The Hartree–Fock weight in H₂Br⁺, from energy moments

H₂Br⁺ lies in the yz plane, with z pointing from Br along the bisector of its two equal bonds. It has Br–H = 1.45 Å and ∠HBrH = 93°. Ĥ is the Coulomb Hamiltonian of 8 electrons (28 more are frozen) in 6 orbitals: 8a₁² 4b₂² 9a₁² 4b₁² of Hartree–Fock (RHF) in cc-pVDZ, and the 2 virtual combinations closest to the STO-3G space. Its rounded integrals define a finite-basis problem, not the continuum one. Energies are in mEh, with totals counted from E(RHF) = −2573.193 Eh. The Fock levels are 8a₁ −1392 (83% on Br), 4b₂ −926 (57% on Br), 9a₁ −861 (79% on Br), 4b₁ −753 (100% on Br), 5b₂ −44 (57% on H) and 10a₁ 24 (63% on H). Percentages are uncertified weights of orbitals on sets of like atoms and, below, of vectors in excitations i → a of the RHF determinant (only the largest are listed).

ψ is the lowest of 37 ¹A₁ states (in C₂v), with energy E₀. Bound w = |⟨Φ|ψ⟩|², for the RHF determinant Φ, from its Lanczos coefficients a_k (diagonal) and b_k, which encode its energy moments, and a sharp floor under the second level. Bounds are rounded outwards. Widths are taken from the printed bounds; other table entries, intermediate steps and diagnostics use unrounded values.

As exceptions, (V/D)², the share of the variance and the share of the slack come from the printed numbers.

The second ¹A₁ level (59% 9a₁ → 10a₁), rounded down, is β = 504. A verified Cholesky factorization of Ĥ − β plus a rank-one term proves that only ψ lies below it (this step needs the whole matrix, and is not timed below). So w is Φ's whole weight below 504. These are the heaviest excitations in ψ, each with the norm V and mean energy D of its part of ĤΦ, and the first-order weight (V/D)² (all uncertified):
excitation | coupling V | energy D | (V/D)² | weight in ψ
4b₂ 9a₁ → 5b₂ 10a₁ | 108 | 1276 | 0.0072 | 0.0096
4b₂² → 5b₂² | 92 | 1131 | 0.0066 | 0.0064
9a₁² → 5b₂² | 60 | 1071 | 0.0031 | 0.0028
4b₂² → 10a₁² | 63 | 1245 | 0.0026 | 0.0023
9a₁² → 10a₁² | 59 | 1269 | 0.0022 | 0.0022

Their V² make up 75% of the variance, b₁² = 203.95². With a₁ = 0, Cantelli's inequality gives w ≥ 504²/(504² + 203.95²) ≈ 0.859. Next, a₂ = 1339.14, so the Ritz values are 669.57 ∓ √(669.57² + 203.95²) = −30.37 and 1369.51. As E₀ is below the first, averaging (Ĥ − 1369.51)² in Φ gives w ≤ (203.95² + 1369.51²)/1399.88² ≈ 0.979 (Gauss). For the other side, the pivots of the Lanczos matrix minus β start from d₁ = −504, with d₂ = 1339.14 − 504 + 203.95²/504 = 917.7. Closing the chain with a* = β + b₂²/d₂ = 504 + 470.12²/917.7 = 744.8 makes β an eigenvalue, with the levels −38, 504 and 1618 (Gauss–Radau) and the lowest eigenvector (1, −0.1863, 0.1119). No spectrum with these moments has less weight below β (Chebyshev–Markov–Stieltjes), so w ≥ 1/(1 + 0.1863² + 0.1119²) ≈ 0.954.

Repeating this for 6 steps (0.1 ms to find a_k and b_k), the lowest levels also enclose E₀ (Lehmann, Ritz). The last column uses the uncertified w = 0.97232:
k | a_k | b_k | d_k | a* | E₀ ≥ | E₀ ≤ | w ≥ | w ≤ | width/(1 − w)
1 | 0 | 204 | −504 | 421 | −82.6 | 0 | 0.859 | 1 | 5.1
2 | 1339 | 470 | 918 | 745 | −38.0 | −30.3 | 0.954 | 0.979 | 0.90
3 | 2118 | 654 | 1374 | 815 | −33.59 | −32.77 | 0.9702 | 0.9737 | 0.13
4 | 2207 | 1069 | 1392 | 1325 | −33.21 | −33.02 | 0.97197 | 0.97290 | 0.034
5 | 1985 | 679 | 660 | 1201 | −33.161 | −33.126 | 0.97223 | 0.97247 | 0.0087
6 | 1851 | 580 | 649 | 1022 | −33.1512 | −33.1460 | 0.972299 | 0.972342 | 0.0016

At k = 3, 61% of the slack is in the lower bound, whose spectrum puts 0.0075 at 504. The true second level has 0.00054, and the heaviest excited levels have 0.0056 at 1025 (30% 9a₁² → 5b₂²), 0.010 at 1178 (36% 4b₂ 9a₁ → 5b₂ 10a₁) and 0.0035 at 1221 (31% 4b₂² → 5b₂²), uncertified. Lowering β to 235 or 74 would leave w ≥ 0.963 or 0.926. Knowing E₀ = −33.15 would give Eckart's w ≥ 504/537.15 ≈ 0.938, and Gordon's w ≤ 1/(1 + (33.15/203.95)²) ≈ 0.975, and then [0.9695, 0.9728] at k = 2, [0.97207, 0.97244] at k = 3 and [0.972265, 0.972337] at k = 4.

Varying Br–H, with new orbitals each time:
Br–H | b₁ | a₂ | b₂ | β | w ≥ (Cantelli) | w at k = 2 | w later | heaviest excitation
1.30 Å | 201 | 1560 | 476 | 620 | 0.905 | [0.971, 0.985] | [0.9797, 0.9815] at k = 3 | 0.58% 4b₂ 9a₁ → 5b₂ 10a₁
1.45 Å | 204 | 1339 | 470 | 504 | 0.859 | [0.954, 0.979] | [0.9702, 0.9737] at k = 3 | 0.96% 4b₂ 9a₁ → 5b₂ 10a₁
1.70 Å | 207 | 1054 | 475 | 346 | 0.736 | [0.903, 0.966] | [0.9481, 0.9523] at k = 4 | 1.9% 4b₂ 9a₁ → 5b₂ 10a₁
2.00 Å | 207 | 832 | 486 | 206 | 0.496 | [0.775, 0.948] | [0.90569, 0.90653] at k = 6 | 3.7% 4b₂ 9a₁ → 5b₂ 10a₁
2.30 Å | 205 | 703 | 500 | 108 | 0.216 | [0.551, 0.932] | [0.8411, 0.8437] at k = 7 | 5.7% 4b₂ 9a₁ → 5b₂ 10a₁

So w falls at each step from 1.30 Å to 2.30 Å.